A sum of squares for the transverse-field Ising model on a sawtooth ring of four triangles

Each site has a spin ½ with Pauli matrices X, Y, Z, and a string is a product of these. Enclose the lowest eigenvalue E₀ of
  (a) H = −Z₁Z₂ − Z₁Z₃ − Z₁Z₇ − Z₁Z₈ − Z₂Z₃ − Z₃Z₄ − Z₃Z₅ − Z₄Z₅ − Z₅Z₆ − Z₅Z₇ − Z₆Z₇ − Z₇Z₈ − 2X₁ − 2X₂ − 2X₃ − 2X₄ − 2X₅ − 2X₆ − 2X₇ − 2X₈
  (b) H = Z₁Z₂ + Z₁Z₃ + Z₁Z₇ + Z₁Z₈ + Z₂Z₃ + Z₃Z₄ + Z₃Z₅ + Z₄Z₅ + Z₅Z₆ + Z₅Z₇ + Z₆Z₇ + Z₇Z₈ − 3X₁ − 3X₂ − 3X₃ − 3X₄ − 3X₅ − 3X₆ − 3X₇ − 3X₈

Bounds are rounded outwards (lower ones down, upper ones up). Unless stated otherwise, percentages come from the rounded numbers as printed.

(a) Giving each term its own lowest eigenvalue, E₀ ≥ −28. The aim is to write the energy as a constant plus squares A†A, whose means cannot be negative. H is unchanged by the site permutations (1 3 5 7)(2 4 6 8) and (1 3)(4 8)(5 7). Average the ground state over the group that these generate, and write ≃ between operators that then have equal means. Then H ≃ −8Z₁Z₂ − 4Z₁Z₃ − 8X₁ − 8X₂. In A†A, two strings with real coefficients leave a cross term only if they commute, and a relative factor i reverses that. Take
  A₁ = 10 − 5Z₁Z₃ − 2Z₃Z₅ − 8X₃ − 3iZ₃Y₄ − Z₃Z₇
    A₁†A₁ = 203 − 100Z₁Z₃ − 40Z₃Z₅ − 160X₃ − 20Z₃Z₇ + 20Z₁Z₅ + 10Z₁Z₇ + 4Z₅Z₇ + 48Y₃Y₄ ≃ 203 − 126Z₁Z₃ − 160X₁ + 48Y₁Y₂
  A₂ = 4 − 2Z₅Z₆ − Z₆Z₇ − 3X₆ + iY₅Z₆
    A₂†A₂ = 31 − 16Z₅Z₆ − 8Z₆Z₇ − 24X₆ + 4Z₅Z₇ − 4X₅ − 6Y₅Y₆ ≃ 31 − 24Z₁Z₂ − 24X₂ + 4Z₁Z₃ − 4X₁ − 6Y₁Y₂
Let W = A₁†A₁ + 8A₂†A₂, and compare it with the energy term by term:
operator | coefficient in W | in 24H
Z₁Z₂ | 8·(−24) = −192 | −192
Z₁Z₃ | −126 + 8·4 = −94 | −96
X₁ | −160 + 8·(−4) = −192 | −192
X₂ | 8·(−24) = −192 | −192
Y₁Y₂ | 48 + 8·(−6) = 0 | 0
1 | 203 + 8·31 = 451 | 0
So 24H ≃ W − 451 − 2Z₁Z₃. As ⟨W⟩ ≥ 0 and no string's mean exceeds 1 in size, E₀ ≥ (−451 − 2)/24 = −151/8 = −18.875.

For an upper bound, take these blocks side by side (unnormalized, with Z = 1 on ↑):
  3|↑⟩ + |↓⟩ on site 1, with ⟨X₁⟩ = 3/5, ⟨Z₁⟩ = 4/5
  2|↑⟩ + |↓⟩ on site 2, with ⟨X₂⟩ = 4/5, ⟨Z₂⟩ = 3/5
  3|↑⟩ + |↓⟩ on site 3, with ⟨X₃⟩ = 3/5, ⟨Z₃⟩ = 4/5
  2|↑⟩ + |↓⟩ on site 4, with ⟨X₄⟩ = 4/5, ⟨Z₄⟩ = 3/5
  3|↑⟩ + |↓⟩ on site 5, with ⟨X₅⟩ = 3/5, ⟨Z₅⟩ = 4/5
  2|↑⟩ + |↓⟩ on site 6, with ⟨X₆⟩ = 4/5, ⟨Z₆⟩ = 3/5
  3|↑⟩ + |↓⟩ on site 7, with ⟨X₇⟩ = 3/5, ⟨Z₇⟩ = 4/5
  2|↑⟩ + |↓⟩ on site 8, with ⟨X₈⟩ = 4/5, ⟨Z₈⟩ = 3/5
A term's mean is the product of its parts' means in the blocks. This gives ⟨H⟩ = −(4/5)·(3/5) − (4/5)·(4/5) − (4/5)·(4/5) − (4/5)·(3/5) − (3/5)·(4/5) − (4/5)·(3/5) − (4/5)·(4/5) − (3/5)·(4/5) − (4/5)·(3/5) − (4/5)·(4/5) − (3/5)·(4/5) − (4/5)·(3/5) − 2·(3/5) − 2·(4/5) − 2·(3/5) − 2·(4/5) − 2·(3/5) − 2·(4/5) − 2·(3/5) − 2·(4/5) = −88/5 = −17.6.

Hence −18.875 ≤ E₀ ≤ −17.6, a gap of 7.2% of the trial energy's depth below the spectrum's mean (at 0). Numerically (uncertified) E₀ ≈ −18.2015, so the lower bound has 53% of the slack. Of the unrounded lower bound's slack in the ground state, in shares rounded to add up, the squares in turn hold 83%, 11%, and the leftover terms 6%.

(b) Term by term, E₀ ≥ −36. Average as before. Then H ≃ 8Z₁Z₂ + 4Z₁Z₃ − 12X₁ − 12X₂. Take
  A₁ = 4 + Z₁Z₂ + Z₂Z₃ − 4X₂
    A₁² = 34 + 8Z₁Z₂ + 8Z₂Z₃ − 32X₂ + 2Z₁Z₃ ≃ 34 + 16Z₁Z₂ − 32X₂ + 2Z₁Z₃
  A₂ = 2Z₇ + 8Z₅ + Z₆ − 7iY₅
    A₂†A₂ = 118 + 32Z₅Z₇ + 4Z₆Z₇ + 16Z₅Z₆ − 112X₅ ≃ 118 + 32Z₁Z₃ + 20Z₁Z₂ − 112X₁
Let W = 15A₁² + 4A₂†A₂:
operator | in W | in 40H
Z₁Z₂ | 15·16 + 4·20 = 320 | 320
Z₁Z₃ | 15·2 + 4·32 = 158 | 160
X₁ | 4·(−112) = −448 | −480
X₂ | 15·(−32) = −480 | −480
1 | 15·34 + 4·118 = 982 | 0
So 40H ≃ W − 982 + 2Z₁Z₃ − 32X₁. Thus E₀ ≥ (−982 − 2 − 32)/40 = −127/5 = −25.4.

For an upper bound, take these blocks side by side:
  4|↑↑⟩ + 5|↑↓⟩ + 5|↓↑⟩ + 4|↓↓⟩ on sites 1 and 8, with ⟨X₁⟩ = ⟨X₈⟩ = 40/41, ⟨Z₁⟩ = ⟨Z₈⟩ = 0, ⟨Z₁Z₈⟩ = −9/41
  4|↑↑↑⟩ + 5|↑↑↓⟩ + 6|↑↓↑⟩ + 5|↑↓↓⟩ + 5|↓↑↑⟩ + 6|↓↑↓⟩ + 5|↓↓↑⟩ + 4|↓↓↓⟩ on sites 2, 3 and 4, with ⟨X₂⟩ = ⟨X₄⟩ = 50/51, ⟨Z₂⟩ = ⟨Z₃⟩ = ⟨Z₄⟩ = 0, ⟨X₃⟩ = 49/51, ⟨Z₂Z₃⟩ = ⟨Z₃Z₄⟩ = −10/51
  3|↑↑↑⟩ + 4|↑↑↓⟩ + 4|↑↓↑⟩ + 4|↑↓↓⟩ + 4|↓↑↑⟩ + 4|↓↑↓⟩ + 4|↓↓↑⟩ + 3|↓↓↓⟩ on sites 5, 6 and 7, with ⟨X₅⟩ = ⟨X₆⟩ = ⟨X₇⟩ = 56/57, ⟨Z₅⟩ = ⟨Z₇⟩ = 0, ⟨Z₅Z₆⟩ = ⟨Z₅Z₇⟩ = ⟨Z₆Z₇⟩ = −7/57
This gives ⟨H⟩ = −9/41 − 10/51 − 10/51 − 7/57 − 7/57 − 7/57 − 3·(40/41) − 3·(50/51) − 3·(49/51) − 3·(50/51) − 3·(56/57) − 3·(56/57) − 3·(56/57) − 3·(40/41) ≤ −24.4405.

Hence −25.4 ≤ E₀ ≤ −24.4405, a gap of 3.9% of the trial energy's depth below the spectrum's mean (at 0). Numerically E₀ ≈ −24.8568, so the lower bound has 57% of the slack. The squares hold 20%, 66%, and the leftover terms 14%.